Bosons with three-body repulsion on the edge-centred diamond lattice at filling 2

Each site of the infinite edge-centred diamond lattice (a B site divides each bond of a diamond lattice of A sites) holds any number of bosons, n = b†b. An A site (1/3 of all) has 4 neighbours, and a B site has 2 neighbours.
H = −Σ_⟨ij⟩ K_ij + Σ u_i, with K_ij = b_i†b_j + h.c. and u = −½n(n − 1) + (5/3)n(n − 1)(n − 2).
Bound e, the lowest energy per site at mean density ⟨n⟩ = 2.

Bounds and percentage ranges are rounded outwards (lower ends down, upper ends up). Gaps and other percentages come from the printed numbers.

Anderson's bound writes H as a sum of overlapping cluster Hamiltonians h, each at least its lowest level. A chemical potential handles the density: replacing u by v = u − 4n shifts e by −8. Each h conserves N = Σ n, so small N can be diagonalized (levels at or near the minimum are rounded down, to certified floors). For the tail of large N, h is bounded by a sum of one-site floors, since ±K_ij ≤ n_i + n_j.
A bond, from A to B, has h = −K₁₂ + ¼v₁ + ½v₂. On |0, 4⟩, |1, 3⟩, |2, 2⟩, |3, 1⟩, |4, 0⟩ it is [9, −2, 0, 0, 0; −2, −7/2, −√6, 0, 0; 0, −√6, −27/4, −√6, 0; 0, 0, −√6, −13/4, −2; 0, 0, 0, −2, 9/2]. For N = 0…6 the lowest levels are 0, −2.618, −5.537, −7.526, −8.9909, −8.908, −6.613. For whole n the floor is (5/12)n³ − 1.375n² − (25/24)n ≥ 5n − 19.5 on A and (5/6)n³ − 2.75n² − (13/12)n ≥ 5n − 20.5 on B, so h ≥ 5N − 40, which is at least −5 from N = 7 on. So e ≥ 8 + 4/3 × (−8.9909) ≥ −3.988.

For the star of bonds around an A site, let h be u − 1.42n at the centre, plus the mean of 2u − 2.84n − 4K over its 4 neighbours. For N = 0…13 the lowest levels are 0, −3.096, −6.606, −9.159, −11.375, −13.329, −15.045, −16.513, −17.681, −18.429, −18.4822, −17.379, −15.089, −11.654. For whole n the floor is (5/3)n³ − 5.5n² − (119/75)n ≥ 2.37n − 16.58 on the centre and (5/6)n³ − 2.75n² + (31/150)n ≥ 2.37n − 8.74 on each of 4 tips, so h ≥ 2.37N − 51.54, which is at least −18.36 from N = 14 on. The stars add up to H with u replaced by u − 1.42n, so e ≥ 2.84 + 1/3 × (−18.4822) ≥ −3.321.

Trial states bound e from above. The best Gutzwiller product of one-site states that was found has probabilities P(0), P(1), … ≈ 0.017, 0.186, 0.551, 0.232, 0.014, <0.001, … with |⟨b⟩| = 1.24 on A, and 0.010, 0.170, 0.653, 0.163, 0.004, <0.001, … with |⟨b⟩| = 1.13 on B. From its unrounded amplitudes, on-site energy 0.923 and hopping −3.737 give e ≤ −2.814. Products of clusters of 2 and 1 sites, holding 1/4 of the bonds, give −2.861. Those of 4 sites, holding 9/16 of the bonds, give −2.929.

In the table, a cluster's bonds first have equal weights within a class, each with its share of its ends. Then each u, n and bond gets its own weight. The chemical potential is optimized for every entry. Sectors up to the listed N (lower for a row's smaller clusters) are certified one by one, on symmetric states, which hold the lowest level by Perron–Frobenius. A double star is a bond and every bond that touches it. An asterisk means that the tail's floor is reached, so a higher N could do better. Gaps from the reweighted bounds to −2.929 are relative to T = 3.79, the size of the hopping energy in the cluster product.
clusters | sites | N ≤ | states in the largest sector | e ≥ (equal) | e ≥ (reweighted) | gap | seconds
bonds | 2 | 24 | 25 | −3.988 | −3.988 | 28% | 0.1
stars | 5, 3 | 18 | 515 | −3.395 | −3.321 | 10% | 0.7
double stars | 6 | 21 | 14650 | −3.285 | −3.237* | 8.1% | 12

For the double stars, leaving the weights of n, of u or of the bonds unoptimized gives −3.253, −3.275 or −3.268. With all weights free, also making equivalent sites agree on every P(n) up to n = 5 gives −3.234. Thus −3.234 ≤ e ≤ −2.929, and the Gutzwiller bound is too high by 3.0% to 12% of T.

With the hopping scaled by s, using reweighted stars:
s | e ≥ | Gutzwiller e ≤ | its largest |⟨b⟩|
1/4 | −1.139 | −1.000 | 0
1/2 | −1.623 | −1.234 | 1.01
3/4 | −2.389 | −1.935 | 1.18
5/4 | −4.349 | −3.788 | 1.28
3/2 | −5.436 | −4.822 | 1.31
2 | −7.722 | −7.013 | 1.35
As e is concave in s, the true hopping energy at s = 1 is at least (−7.722 + 2.929)/1 = −4.793 and at most (−2.929 + 1.623)/0.5 = −2.612.